Counting the levels of FHe¹⁰⁺ under −2 at R = 6

An electron in ℝ³ has H = −½Δ − 9/r_A − 2/r_B in atomic units, with A and B fixed 6 apart. How many states, not counting spin, lie below E = −2?

Intervals for energies are rounded outwards (lower ends down, upper ends up). The percentage comes from the printed numbers.

The united atom, of charge 11, has n < 11/2 there, or 1 + 4 + 9 + 16 + 25 = 55 states. The classical phase space holds 42.3. None of this is a proof.

With ξ = (r_A+r_B)/6, η = (r_B−r_A)/6 and axial angular momentum ±m, 2r_Ar_B(H + 2) splits into
X = −∂(ξ²−1)∂ + m²/(ξ²−1) + 36(ξ²−1) − 66ξ and Y = −∂(1−η²)∂ + m²/(1−η²) + 36(1−η²) − 42η.
Its positive prefactor keeps the number of negative directions, so each pair of eigenvalues with αᵢ + βⱼ < 0 is one level under −2, whose united-atom name has l = j+m and n = i+l+1. On Laguerre and Legendre series X and Y are diagonal plus squares. Dropping all squares gives αᵢ ≥ 12(2i+m+1) − m²/4 − 90.75 and βⱼ ≥ l(l+1) − 42. Keeping the squares among the first N and L coefficients raises these floors, and setting the other coefficients to zero gives ceilings. That brackets the number of levels at each m:
N | L | m=0 | m=1 | m=2 | m=3 | m≥4 | states | time
0 | 0 | 0–43 | 0–32 | 0–23 | 0–15 | 0–16 | 0–215 | 1 ms
2 | 3 | 5–36 | 4–26 | 3–16 | 1–9 | 0–4 | 21–146 | 10 ms
3 | 5 | 10–27 | 6–18 | 3–9 | 1–4 | 0–1 | 30–91 | 20 ms
4 | 7 | 11–22 | 7–12 | 3–5 | 1–2 | 0 | 33–60 | 20 ms
5 | 9 | 12–15 | 7–8 | 4 | 1 | 0 | 36–41 | 20 ms
6 | 12 | 13 | 7 | 4 | 1 | 0 | 37 | 30 ms

Here are the eigenvalues, each certified to a unit in its last place, and the last β with which each α has a negative sum. All of them grow with m, so the first empty m ends the list.
m = 0: α = −59.7, −42.6, −20.4, 5.5, 34.5, …; β = −27.7, −0.7, 22.8, 41.3, 47.8, 54.9, 65.1, …. −59.7 pairs up to 54.9 (1sσ to 6hσ); −42.6 pairs up to 41.3 (2sσ to 5fσ); −20.4 pairs up to −0.7 (3sσ, 4pσ); 5.5 pairs up to −27.7 (4sσ).
m = 1: α = −52.6, −32.6, −8.4, 19.2, …; β = −13.3, 12.1, 33.4, 48.5, 55.3, …. −52.6 pairs up to 48.5 (2pπ to 5gπ); −32.6 pairs up to 12.1 (3pπ, 4dπ); −8.4 pairs up to −13.3 (4pπ).
m = 2: α = −45.1, −22.6, 3.5, …; β = 1.3, 25.0, 44.1, 56.6, …. −45.1 pairs up to 44.1 (3dδ to 5gδ); −22.6 pairs up to 1.3 (4dδ).
m = 3: α = −37.1, −12.5, …; β = 16.2, 38.1, …. −37.1 pairs up to 16.2 (4fφ).
m = 4: α = −28.9, …; β = 31.5, …. No sum is negative.
That makes exactly 13 + 2×(7 + 4 + 1) = 37 states.

Compared with the united atom, 6hσ has sunk below −2 while 5sσ, 5pσ, 5pπ, 5dσ, 5dπ, 5dδ, 5fπ, 5fδ, 5fφ, 5gφ and 5gγ have risen above −2. The last level in is 5gδ, in [−2.036, −2.035], and the first out is 5fπ, in [−1.975, −1.974]. Phase space was 14% too high.

At R = 3, X's last terms become 9(ξ²−1) − 33ξ, and Y's 9(1−η²) − 21η.
m = 0: α = −35.2, −27.7, −16.8, −2.5, 14.3, …; β = −12.9, 2.1, 13.9, 21.1, 27.2, 36.3, …. −35.2 pairs up to 27.2 (1sσ to 5gσ); −27.7 pairs up to 27.2 (2sσ to 6gσ); −16.8 pairs up to 13.9 (3sσ to 5dσ); −2.5 pairs up to 2.1 (4sσ, 5pσ).
m = 1: α = −33.8, −23.5, −10.6, 5.1, …; β = −4.6, 9.1, 19.3, 27.1, 36.3, …. −33.8 pairs up to 27.1 (2pπ to 5gπ); −23.5 pairs up to 19.3 (3pπ to 5fπ); −10.6 pairs up to 9.1 (4pπ, 5dπ).
m = 2: α = −31.7, −19.3, −4.6, 12.5, …; β = 4.2, 16.6, 26.5, 36.3, …. −31.7 pairs up to 26.5 (3dδ to 5gδ); −19.3 pairs up to 16.6 (4dδ, 5fδ); −4.6 pairs up to 4.2 (5dδ).
m = 3: α = −29.2, −15.0, 1.3, …; β = 13.5, 25.4, 36.2, …. −29.2 pairs up to 25.4 (4fφ, 5gφ); −15.0 pairs up to 13.5 (5fφ).
m = 4: α = −26.3, −10.5, …; β = 23.7, 35.8, …. −26.3 pairs up to 23.7 (5gγ).
m = 5: α = −23.2, …; β = 35.1, …. No sum is negative.
That makes exactly 15 + 2×(9 + 6 + 3 + 1) = 53 states. From R = 6, the list gains 5gγ, 5gφ, 5fφ, 5fδ, 5fπ, 5dδ, 5dπ, 5dσ, 5pσ and 6gσ but loses 6hσ.

At R = 12, X's last terms become 144(ξ²−1) − 132ξ, and Y's 144(1−η²) − 84η.
m = 0: α = −113.0, −72.1, −26.6, 23.0, 76.1, …; β = −57.6, −6.6, 40.6, 83.4, 102.9, 120.9, …. −113.0 pairs up to 102.9 (1sσ to 5gσ); −72.1 pairs up to 40.6 (2sσ to 4dσ); −26.6 pairs up to −6.6 (3sσ, 4pσ); 23.0 pairs up to −57.6 (4sσ).
m = 1: α = −93.7, −50.4, −2.8, 48.6, …; β = −31.2, 18.1, 63.2, 103.5, …. −93.7 pairs up to 63.2 (2pπ to 4fπ); −50.4 pairs up to 18.1 (3pπ, 4dπ); −2.8 pairs up to −31.2 (4pπ).
m = 2: α = −74.2, −28.6, 21.0, …; β = −4.6, 42.7, 85.7, …. −74.2 pairs up to 42.7 (3dδ, 4fδ); −28.6 pairs up to −4.6 (4dδ).
m = 3: α = −54.6, −6.8, …; β = 22.1, 67.4, …. −54.6 pairs up to 22.1 (4fφ).
m = 4: α = −34.7, …; β = 48.9, …. No sum is negative.
That makes exactly 11 + 2×(6 + 3 + 1) = 31 states. From R = 6, the list loses 5gδ, 5gπ, 5fσ and 6hσ.